Two-electron density-matrix bounds for silylsilylene (H₃SiSiH) with Si1–Si2 at 4.1 Å, (8e, 8o)

The model geometry is Cs, with these bond lengths in Å: Si1–Si2 2.40; Si1–H1 1.53; Si2–H2, Si2–H4 1.50; Si2–H3 1.49. Angles: H3–Si2–Si1 119°, H2–Si2–Si1 108°, H1–Si1–Si2 93°. Dihedrals: H2–Si2–Si1–H1 −123°, H3–Si2–Si1–H1 0°. From there Si1–Si2 is set to 4.1 Å, the pieces moving rigidly. H is the Coulomb Hamiltonian of 8 electrons in the 8 natural orbitals of a ¹A′ CASSCF/cc-pVDZ solution, with 12 inner orbitals (9 a′, 3 a″) kept full. This finite model is defined by its integrals in double precision, and its lower bounds say nothing about the continuum.

Orbitals (Cs labels; main atomic weights):
1 (a′): σ(Si2–H3); H3 1s 53%, Si2 3p 32%
2 (a′): σ(Si1–H1); H1 1s 49%, Si1 3s 28%
3 (a′): on Si1; Si1 3s 62%, Si1 3p 31%
4 (a′): σ(Si1–Si2); Si1 3p 48%, Si2 3p 41%
5 (a′): σ*(Si1–Si2); Si1 3p 52%, Si2 3p 35%
6 (a″): Si1 3p
7 (a′): σ*(Si1–H1); Si1 3p 45%, H1 1s 43%
8 (a′): σ*(Si2–H3); H3 1s 42%, Si2 3p 39%

The determinant Φ with occupations |22220000⟩ lies at −579.9963 hartree. E is H's lowest singlet eigenvalue, in millihartree (mEh) from there, and −E will be called the correlation energy. How closely does each positivity condition bound E, and what does it forbid?

Energy bounds are rounded outwards (lower ones down, upper ones up). The gaps and percentages that follow come from the printed numbers, and are rounded down where marked ≥.

⟨H⟩ is linear in the one- and two-electron density matrices (the moments), so its minimum under conditions that every state obeys is a lower bound, here certified in interval arithmetic. The minimizing moments are called the optimum. With annihilators a, occupations n = a†a and their total N, ⟨B†B⟩ ≥ 0 for any linear combination B of monomials aa (D), a†a† (Q) or a†a (G). For aaa (T1) or a†aa (T2), the three-electron terms cancel in ⟨B†B + BB†⟩ ≥ 0. The moments are spin-invariant, and obey the sum rules ⟨X(N − 8)⟩ = ⟨XS_z⟩ = 0 for X = 1 or a†a. So the 8 electrons form 10 singlet and 18 triplet pairs, as do the 8 holes. The 751 distinct moments fill blocks of these sizes.
operators | A′ | A″
D, Q, spin 0 | 29 | 7
D, Q, spin 1 | 21 | 7
G, spin 0 | 50 | 14
G, spin 1 | 50 | 14
T1, spin 1/2 | 119 | 49
T1, spin 3/2 | 35 | 21
T2, spin 1/2 | 364 | 148
T2, spin 3/2 | 154 | 70

H couples Φ by V = 113 mEh to a function with occupations |22202000⟩ that lies Δ = 151 above it, so those two alone reach about Δ/2 − √(V² + Δ²/4) = −60. Full CI (980 ¹A′ functions) gives a state Ψ with the leading weights |22220000⟩ 0.739, |22202000⟩ 0.204, |22020200⟩ 0.023, |22002200⟩ 0.0063, |02220002⟩ 0.0061, |20220020⟩ 0.0052 and occupations 1.980, 1.979, 1.930, 1.564, 0.436, 0.065, 0.026, 0.019. Ψ proves E ≤ −109.4058 and is numerically exact, so a lower bound's gap to that is its own slack. Among cheaper upper bounds, CISD (101 functions) gives −97.1, CISDT (325 functions) gives −97.5 and CISDTQ (655 functions) gives −109.03.

In the ladder, Pauli caps each spin orbital at one electron. An eigenvalue is the least value of a condition's mean square over B with coefficients of norm 1, and the last column has those below −10⁻⁵ of the next two conditions, at each optimum.
conditions | E ≥ | gap | gap over −E | seconds | eigenvalues
D | −4317 | 4207.5942 | 3846% | 0.2 | Q −3.0, G −12
D+Pauli | −2771 | 2661.5942 | 2433% | 0.2 | Q −1.0, G −6.0
DQ | −753 | 643.5942 | 588% | 0.2 | G −2.4, T1 −0.50
DG | −128.18 | 18.7742 | 17% | 0.3 | Q −0.10, T1 −0.11
DQG | −116.63 | 7.2242 | 6.6% | 0.3 | T1 −0.016, T2 −0.023
DQG+T1 | −111.263 | 1.8572 | 1.7% | 0.7 | T2 −0.0028
DQG+T2 | −109.4755 | 0.0697 | 0.064% | 5.7 | T1 −0.00008
DQG+T1+T2 | −109.4711 | 0.0653 | 0.060% | 6.0 | –

D alone lets orbital 1 [σ(Si2–H3)] hold 3.95 electrons, and Pauli closes 37% of the D gap.

The D+Pauli optimum violates Q, for example on orbital 1 [σ(Si2–H3)]. For B = a†₁↑a†₁↓, B†B = (1−n₁↑)(1−n₁↓) = 1 − n₁↑ − n₁↓ + n₁↑n₁↓ has the mean 0.009 in Ψ, but −0.945 in that optimum. In all, Q closes 76% of the D+Pauli gap. Imposing this inequality alone gives E ≥ −2466, or 15% of the gain from Q.

The DQ optimum violates G, for example on orbitals 1 [σ(Si2–H3)] and 6 [Si1 3p]. For B = a†₁↑a₆↓, B†B = (1−n₁↑)n₆↓ = n₆↓ − n₁↑n₆↓ has the rounded mean 0.000 in Ψ, but −0.351 in that optimum. In all, G closes 99% of the DQ gap. Imposing this inequality alone gains next to nothing. All of G on these 2 orbitals gives E ≥ −751, or 0.3% of the gain from G.

The DG optimum violates Q, for example on orbitals 3 [on Si1], 4 [σ(Si1–Si2)] and 5 [σ*(Si1–Si2)]. Take B₁ = a†₅↑a†₅↓, B₂ = a†₄↑a†₄↓ and B₃ = a†₃↑a†₃↓.
rounded mean of | Ψ | DG
B₁†B₁ = (1−n₅↑)(1−n₅↓) = 1 − n₅↑ − n₅↓ + n₅↑n₅↓ | 0.780 | 0.760
B₂†B₂ = (1−n₄↑)(1−n₄↓) = 1 − n₄↑ − n₄↓ + n₄↑n₄↓ | 0.216 | 0.219
B₃†B₃ = (1−n₃↑)(1−n₃↓) = 1 − n₃↑ − n₃↓ + n₃↑n₃↓ | 0.032 | 0.043
B₁†B₂ = a₅↓a₅↑a†₄↑a†₄↓ = a†₄↑a†₄↓a₅↓a₅↑ | −0.409 | −0.398
B₁†B₃ = a₅↓a₅↑a†₃↑a†₃↓ = a†₃↑a†₃↓a₅↓a₅↑ | −0.016 | −0.113
B₂†B₃ = a₄↓a₄↑a†₃↑a†₃↓ = a†₃↑a†₃↓a₄↓a₄↑ | 0.009 | −0.022
For B = B₁ + 2B₂ + 2B₃, the last column gives ⟨B†B⟩ = 0.760 + 4×0.219 + 4×0.043 − 4×0.398 − 4×0.113 − 8×0.022 = −0.412, against 0.144 in Ψ. In all, Q closes 62% of the DG gap. Imposing this 3×3 block alone gives E ≥ −127.69, or 4.2% of the gain from Q. All of Q on these 3 orbitals gives E ≥ −125.82, or 20% of that gain.

The DQG optimum violates T1, for example on orbitals 2 [σ(Si1–H1)], 3 [on Si1], 5 [σ*(Si1–Si2)] and 6 [Si1 3p]. Take B₁ = a₆↑a₅↑a₂↑ and B₂ = a₆↑a₅↑a₃↑ (braces are anticommutators).
rounded mean of | Ψ | DQG
{B₁†, B₁} = n₂↑n₅↑n₆↑ + (1−n₂↑)(1−n₅↑)(1−n₆↑) = 1 − n₂↑ − n₅↑ − n₆↑ + n₂↑n₅↑ + n₂↑n₆↑ + n₅↑n₆↑ | 0.013 | 0.005
{B₂†, B₂} = n₃↑n₅↑n₆↑ + (1−n₃↑)(1−n₅↑)(1−n₆↑) | 0.003 | 0.000
{B₁†, B₂} = [n₅↑n₆↑ − (1−n₅↑)(1−n₆↑)]a†₂↑a₃↑ = −(1 − n₅↑ − n₆↑)a†₂↑a₃↑ | 0.005 | 0.008
In the last column B₂ has a mean square of about zero, which by Cauchy–Schwarz leaves no room for such a cross term. For B = B₁ − B₂, ⟨B†B + BB†⟩ = 0.005 + 0.000 − 2×0.008 = −0.011, against 0.006 in Ψ. In all, T1 closes 74% of the DQG gap. Imposing this 2×2 block alone gives E ≥ −116.55, or 1.5% of the gain from T1. All of T1 on these 4 orbitals gives E ≥ −116.55, or 1.5% of that gain.

The DQG optimum violates T2, for example on orbitals 2 [σ(Si1–H1)], 3 [on Si1], 5 [σ*(Si1–Si2)] and 7 [σ*(Si1–H1)]. Take B₁ = a†₅↓a₇↑a₃↑ and B₂ = a†₅↓a₇↑a₂↑.
rounded mean of | Ψ | DQG
{B₁†, B₁} = n₃↑(1−n₅↓)n₇↑ + (1−n₃↑)n₅↓(1−n₇↑) = n₅↓ − n₃↑n₅↓ + n₃↑n₇↑ − n₅↓n₇↑ | 0.014 | 0.005
{B₂†, B₂} = n₂↑(1−n₅↓)n₇↑ + (1−n₂↑)n₅↓(1−n₇↑) | 0.003 | 0.001
{B₁†, B₂} = [(1−n₅↓)n₇↑ − n₅↓(1−n₇↑)]a†₃↑a₂↑ = −(n₅↓ − n₇↑)a†₃↑a₂↑ | −0.005 | −0.008
In the last column the cross term's size exceeds the Cauchy–Schwarz limit √(0.005×0.001) = 0.002. For B = B₁ + B₂, ⟨B†B + BB†⟩ = 0.005 + 0.001 − 2×0.008 = −0.010, against 0.007 in Ψ. In all, T2 closes 99.0% of the DQG gap. Imposing this 2×2 block alone gives E ≥ −116.57, or 0.8% of the gain from T2. All of T2 on these 4 orbitals gives E ≥ −116.15, or 6.7% of that gain.

The DQG+T1 optimum violates T2, for example on orbitals 5 [σ*(Si1–Si2)] and 7 [σ*(Si1–H1)]. For B = a†₇↓a₇↑a₅↑, {B†, B} = n₅↑n₇↑(1−n₇↓) + (1−n₅↑)(1−n₇↑)n₇↓ = n₇↓ + n₅↑n₇↑ − n₅↑n₇↓ − n₇↑n₇↓ has the mean 0.0002 in Ψ, but −0.0005 in that optimum. In all, T2 closes 96% of the DQG+T1 gap. Imposing this inequality alone gives E ≥ −111.215, or 2.7% of the gain from T2. All of T2 on these 2 orbitals gives E ≥ −111.215, or 2.7% of that gain.

The optima's moments, here and above, are uncertified. In this selection, n with no arrow counts both spins.
rounded mean of | Ψ | DQG+T1+T2 | DQG+T1 | DQG | DQ
n₁ | 1.980 | 1.980 | 1.979 | 1.978 | 1.011
n₂ | 1.979 | 1.979 | 1.978 | 1.971 | 1.582
n₃ | 1.930 | 1.930 | 1.924 | 1.917 | 0.995
n₄ | 1.564 | 1.564 | 1.563 | 1.559 | 1.000
n₅ | 0.436 | 0.436 | 0.437 | 0.442 | 1.000
n₆ | 0.065 | 0.066 | 0.071 | 0.079 | 1.000
n₇ | 0.026 | 0.026 | 0.028 | 0.033 | 0.411
n₈ | 0.019 | 0.019 | 0.020 | 0.020 | 1.000
a†₅↑a†₅↓a₄↓a₄↑ | −0.409 | −0.409 | −0.407 | −0.404 | −0.294
a†₆↑a†₆↓a₃↓a₃↑ | −0.169 | −0.169 | −0.173 | −0.180 | −0.012
a†₈↑a†₈↓a₁↓a₁↑ | −0.090 | −0.090 | −0.090 | −0.091 | 0.001

So −109.4711 ≤ E ≤ −109.4058. CISD provably holds at least 97.1/116.63 ≥ 83.2% of the correlation energy by DQG, and 97.1/109.4711 ≥ 88.6% by DQG+T1+T2.